Inner projections for a two-electron quantum dot

Two electrons in ℝ² have H = ½(p₁² + p₂² + r₁² + r₂²) + V in oscillator units, with V = 0.8/r at distance r. In effective atomic units that is ω = 25/16. E is the lowest level with relative angular momentum 1 (a triplet) and an unexcited centre of mass.

Bounds are rounded outwards (lower ones down, upper ones up). Gaps come from the printed numbers.

Write the state as f(r) times the free r exp(−r²/4). On f, H = 3 + K + V, and means ⟨…⟩ have the weight r³ exp(−r²/2). Here Krᵏ = k rᵏ − k(k + 2) rᵏ⁻², so Kr = −3/r + r and Kr² = −8 + 2r². Its levels are 0, 2, 4, … ⟨Krᵏ⟩ = 0 and ⟨r⟩ = μ = (3/2)√(π/2) ≈ 1.879971 give ⟨r⁻¹⟩ = (1/3)μ, ⟨r²⟩ = 4, ⟨r³⟩ = 5μ, ⟨r⁴⟩ = 24 and ⟨r⁵⟩ = 35μ.

Schwarz's inequality gives V ≥ |g⟩⟨g|/⟨g²/V⟩ for any g. Choosing g = (K − ε)f makes this weaker repulsion solvable: it lifts as many of K's levels above ε as the quadratic form G = ⟨fg⟩ + ⟨g²/V⟩ has negative directions. Try f = 1 + (4/15)r, with Kf = −(4/5)/r + (4/15)r and 1/V = r/0.8:
⟨f²⟩ = ⟨1 + (8/15)r + (16/225)r²⟩ = 1 + (8/15)μ + 64/225 = 289/225 + (8/15)μ
⟨f Kf⟩ = ⟨−(4/5)/r − 16/75 + (4/15)r + (16/225)r²⟩ = −(4/15)μ − 16/75 + (4/15)μ + 64/225 = 16/225
⟨rf²⟩ = ⟨r + (8/15)r² + (16/225)r³⟩ = μ + 32/15 + (16/45)μ = 32/15 + (61/45)μ
⟨rf Kf⟩ = ⟨−4/5 − (16/75)r + (4/15)r² + (16/225)r³⟩ = −4/5 − (16/75)μ + 16/15 + (16/45)μ = 4/15 + (32/225)μ
⟨r(Kf)²⟩ = ⟨(16/25)/r − (32/75)r + (16/225)r³⟩ = (16/75)μ − (32/75)μ + (16/45)μ = (32/225)μ.
So G ≈ 0.40533 − 3.6222ε + 5.8522ε², negative from 0.147 to 0.472. Hence E − 3 ≥ 0.472. This f has the exact cusp, so (K + V)f = 16/75 + (4/15)r, with mean 0.48361 and variance 0.00392. Temple's bound with the free level 2 is 0.481.

At ε = 0.481, one level must be lifted:
f = 1 + 0.23r − 0.012r²
g = −0.69/r − 0.385 + 0.11937r − 0.018228r²
⟨fg⟩ ≈ ⟨−0.69/r − 0.5437 + 0.0391r + 0.0138471r² − 0.00562488r³ + 0.000218736r⁴⟩ ≈ −0.89482
⟨g²/V⟩ ≈ ⟨0.595125/r + 0.664125 − 0.020632r − 0.0834503r² + 0.0353559r³ − 0.00543969r⁴ + 0.000415325r⁵⟩ ≈ 0.89359.
G ≈ −0.00123 < 0, so E − 3 ≥ 0.481. Bazley's projection on 1, 2, 4, 8 and 16 of K's eigenfunctions gives 0.425, 0.460, 0.4739, 0.4789 and 0.48073.

Building f from the first n of 1, r, r², …, with Rayleigh–Ritz in the same, encloses E − 3. Gaps are relative to V's shift of this level, about 0.482.
n | lower | upper | gap | time
2 | 0.4804 | 0.4819 | 0.31% | 8 ms
3 | 0.481645 | 0.481714 | 0.014% | 9 ms
4 | 0.4817048 | 0.4817093 | 0.00093% | 10 ms
6 | 0.481708966 | 0.481708993 | 5.6×10⁻⁶% | 20 ms
So 3.481708966 ≤ E ≤ 3.481708993.